Frustrating spins 1/2 and 1 on a triply bridged pair of tetrahedra

Sites 1, 8 have spin s = 1/2; sites 2…7 have spin s = 1. H = Σ J Sᵢ·Sⱼ over 15 bonds:
J = 1 on 1–4, 2–4, 3–4, 4–5, 5–8, 6–8, 7–8
J = x on 1–2, 1–3, 2–3, 2–7, 3–6, 5–6, 5–7, 6–7
As x rises from 0, bound the first point x* at which the ground state's total spin changes.

Bounds are rounded outwards (lower ones down, upper ones up), and the intercepts and slopes of the states' lines are rounded up. Percentages come from the printed bounds.

Write H = A + xB. For x ≤ 0, Lieb–Mattis applies to the sublattices {1,2,3,5,6,7} and {4,8}, of spins 1/2 + 5×1 = 11/2 and 1 + 1/2 = 3/2, so S = 4. Let E be the lowest energy with S = 4, and F that of the other 7 sectors. Certified diagonalization (<0.1 s) gives, at x = 0:
S | multiplets | energy ≥ | slope ⟨B⟩ ≤
0 | 51 | −5.242 | −0.062
1 | 127 | −5.766 | −0.574
2 | 145 | −5.998 | 1.415
3 | 113 | −6.228 | 3.805
4 | 64 | −6.450 | 6.656
5 | 26 | −3.223 | 6.774
6 | 7 | 0.428 | 6.748
7 | 1 | 4.999 | 7.001

Split B into solvable pieces, with S(…) summing spins:
  0.5 S₂·S(1,3,7) ≥ −0.5×1×(5/2 + 1) = −1.75; likewise S₃·S(1,2,6)
  0.5 S₂·S(1,7) ≥ −0.5×1×(3/2 + 1) = −1.25; likewise S₃·S(1,6)
  0.5 S(5,6,7)² ≥ 0
Pairs in several pieces get their full J: 2×0.5 = 1 on 1–2, 2–3, 2–7 (and pairs equivalent by symmetry). Subtract the squares' s(s+1) terms, 1.5×2 = 3. So B ≥ −2×1.75 − 2×1.25 − 3 = −9. By Weyl, F ≥ −6.228 − 9x while E's state at x = 0 gives E ≤ −6.449 + 6.656x, so x* ≥ 0.221/15.656 ≥ 0.0141.

E and F are concave, so they lie above their chords and below their states' lines ⟨A⟩ + x⟨B⟩. The spin holds while one of E's lines is under F's chords, and has changed once one of F's lines is under E's chords. A coarse scan first finds the spin changed at x = 0.5, so start there.
x = 0.5: E ≥ −3.253 with line −6.195 + 5.886x, and F ≥ −6.982 (S = 0) with line −4.288 − 5.385x.
  −6.449 + 6.656x minus F's chord is −0.221 at 0 and 3.861 at 0.5, so x* ≥ 0.5×0.221/4.082 ≥ 0.027.
  S = 3's line from x = 0, −6.227 + 3.805x, minus E's chord is 0.223 at 0 and −1.0715 at 0.5, so x* ≤ 0.5×0.223/1.2945 ≤ 0.087.
x = 0.05: E ≥ −6.118 with line −6.448 + 6.626x, and F ≥ −6.043 (S = 3) with line −6.222 + 3.6x.
  [0, 0.05] is safe: at worst, at 0.05, −6.116 < −6.043.
  −6.448 + 6.626x minus F's chord is −0.0737 at 0.05 and 3.847 at 0.5, so x* ≥ 0.05 + 0.45×0.0737/3.9207 ≥ 0.058.
  −6.222 + 3.6x minus E's chord is 0.076 at 0.05 and −1.169 at 0.5, so x* ≤ 0.05 + 0.45×0.076/1.245 ≤ 0.078.
x = 0.09: E ≥ −5.8532 with line −6.447 + 6.5986x, and F ≥ −5.9016 (S = 3) with line −6.2114 + 3.4432x.
  −6.447 + 6.5986x minus F's chord is −0.07407 at 0.05 and 0.048474 at 0.09, so x* ≥ 0.05 + 0.04×0.07407/0.122544 ≥ 0.07417.
  −6.2114 + 3.4432x minus E's chord is 0.07876 at 0.05 and −0.048312 at 0.09, so x* ≤ 0.05 + 0.04×0.07876/0.127072 ≤ 0.07480.
x = 0.0745: E ≥ −5.9556 with line −6.4479 + 6.6095x, and F ≥ −5.9555 (S = 3) with line −6.2163 + 3.503x.
  −6.4479 + 6.6095x minus F's chord is −0.074425 at 0.05 and 0.00000775 at 0.0745, so x* ≥ 0.05 + 0.0245×0.074425/0.07443275 ≥ 0.07449.
  −6.2163 + 3.503x minus E's chord is 0.0002735 at 0.0745 and −0.04783 at 0.09, so x* ≤ 0.0745 + 0.0155×0.0002735/0.0481035 ≤ 0.07459.

So 0.07449 ≤ x* ≤ 0.07459. The width is 0.13% of the lower end, and Weyl's bound reached 19% of that end. To first order in x, S = 3 would cross at (−6.228 + 6.45)/(6.656 − 3.805) ≈ 0.0779. Classical spins start to cant near 0.0729. Further diagonalization finds a ground state with S = 3 at x = 0.0748; S = 0 at x = 0.5, 1, 1.5, 2 and 3; S = 1 at x = 5 and 10.